Completing the square for a cubic-plus-quartic potential on the line

(a) A particle on the line has H = −d²/dx² + V with V = x⁴/4 − |x|³/2 (ħ²/2m = 1). E₀ is its lowest energy. Bound E₀ from below by factorizing H, and from above by a trial state.
(b) As in (a), with V = x⁴ − |x|³/2.
(c) As in (a), with V = 2x⁴ − |x|³/2.

Bounds are rounded outwards (lower ones down, upper ones up). Gaps, and the percentages by which bounds miss, come from the rounded numbers as printed.

(a) The ground state has no node, so work among even states. By symmetry all formulas are written for x > 0.

For real W(x), integrating ‖ψ′ + Wψ‖² by parts gives H = A†A + U, with A = d/dx + W and U = V + W′ − W² (W(0) = 0 leaves no boundary term). As A†A ≥ 0, E₀ ≥ inf U, and a number lies under U if the difference can be written with no negative term.

With W = ax², U = (1/4 − a²)x⁴ − x³/2 + 2ax, and inf U is largest near a = 0.219. For W = x²/4,
  W′ = x/2 and W² = x⁴/16
  U = 3x⁴/16 − x³/2 + x/2
  U + 1/20 = 3x⁴/16 − x³/2 + x/2 + 1/20 = x(x − 9/5)²(3x/16 + 7/40) + (9/400)(x − 67/45)² + 11/90000 ≥ 0
so E₀ ≥ −1/20 = −0.05.

Upper bound. The mean energy of any trial state is at least E₀. The state ψ = e^(−a²x²/2) has ⟨xⁿ⁺²⟩/⟨xⁿ⟩ = (n + 1)/(2a²) and ⟨x⟩ = 1/(√π·a), and kinetic energy a²/2. So ⟨H⟩ = a²/2 + 3/(16a⁴) − 1/(2√π·a³), which has a minimum near a = 0.721, and a = 2/3 gives E₀ ≤ 2/9 + 243/256 − 27/(16√π) < 0.220.

So −0.050 ≤ E₀ ≤ 0.220, a gap of 48% of the zero-point energy (0.563). Numerically (uncertified) E₀ ≈ 0.1415. On the same scale the lower bound misses it by 34%, and the upper by 14%. In the numerical state, ⟨A†A⟩ makes up 2% of E₀ + 1/20 and ⟨U + 1/20⟩ the other 98%.

(b) With W = ax, U = x⁴ − x³/2 − a²x² + a, and inf U is largest near a = 0.806. For W = 2x/3,
  W′ = 2/3 and W² = 4x²/9
  U = x⁴ − x³/2 − 4x²/9 + 2/3
  U − 1/2 = x⁴ − x³/2 − 4x²/9 + 1/6 = x(x − 2/3)²(x + 5/6) + (2/9)(x − 5/6)² + 1/81 ≥ 0
so E₀ ≥ 1/2 = 0.5.

With W = bx² + ax, U = (1 − b²)x⁴ − (2ab + 1/2)x³ − a²x² + 2bx + a, and inf U is largest near a = 0.746 and b = 0.335. For W = 7x²/20 + 3x/4,
  W′ = 7x/10 + 3/4 and W² = 49x⁴/400 + 21x³/40 + 9x²/16
  U = 351x⁴/400 − 41x³/40 − 9x²/16 + 7x/10 + 3/4
  U − 59/80 = x(x − 1)²(351x/400 + 73/100) + (1/50)(x − 3/4)² + 1/800 ≥ 0
so E₀ ≥ 59/80 > 0.737.

Upper bound. The state ψ = e^(−a²x²/2) has ⟨xⁿ⁺²⟩/⟨xⁿ⟩ = (n + 1)/(2a²) and ⟨x⟩ = 1/(√π·a), and kinetic energy a²/2. So ⟨H⟩ = a²/2 + 3/(4a⁴) − 1/(2√π·a³), which has a minimum near a = 1.13, and a = 7/6 gives E₀ ≤ 49/72 + 972/2401 − 108/(343√π) < 0.908.

So 0.737 ≤ E₀ ≤ 0.908, a gap of 19% of the zero-point energy (0.883). Numerically (uncertified) E₀ ≈ 0.8759. On the same scale the lower bounds 0.500 and 0.737 miss it by 43% and 16%, and the upper by 3.6%. In the numerical state, and for the last W, ⟨A†A⟩ makes up 6% of E₀ − 59/80 and ⟨U − 59/80⟩ the other 94%.

(c) With W = ax, U = 2x⁴ − x³/2 − a²x² + a, and inf U is largest near a = 1.13. For W = x,
  W′ = 1 and W² = x²
  U = 2x⁴ − x³/2 − x² + 1
  U − 3/4 = 2x⁴ − x³/2 − x² + 1/4 = x(x − 2/3)²(2x + 13/6) + (x − 1/2)² + x/27 ≥ 0
so E₀ ≥ 3/4 = 0.75.

With W = bx² + ax, U = (2 − b²)x⁴ − (2ab + 1/2)x³ − a²x² + 2bx + a, and inf U is largest near a = 1.06 and b = 0.483. For W = 7x²/16 + 17x/16,
  W′ = 7x/8 + 17/16 and W² = 49x⁴/256 + 119x³/128 + 289x²/256
  U = 463x⁴/256 − 183x³/128 − 289x²/256 + 7x/8 + 17/16
  U − 26/25 = (x − 4/5)²(463x²/256 + 745x/512 + 9/256) + 23x³/2560 + 21x²/3200 ≥ 0
so E₀ ≥ 26/25 = 1.04.

Upper bound. The state ψ = e^(−a²x²/2) has ⟨xⁿ⁺²⟩/⟨xⁿ⟩ = (n + 1)/(2a²) and ⟨x⟩ = 1/(√π·a), and kinetic energy a²/2. So ⟨H⟩ = a²/2 + 3/(2a⁴) − 1/(2√π·a³), which has a minimum near a = 1.30, and a = 4/3 gives E₀ ≤ 8/9 + 243/512 − 27/(128√π) < 1.245.

So 1.040 ≤ E₀ ≤ 1.245, a gap of 17% of the zero-point energy (1.21). Numerically (uncertified) E₀ ≈ 1.2116. On the same scale the lower bounds 0.750 and 1.040 miss it by 38% and 14%, and the upper by 2.8%. In the numerical state, and for the last W, ⟨A†A⟩ makes up 9% of E₀ − 26/25 and ⟨U − 26/25⟩ the other 91%.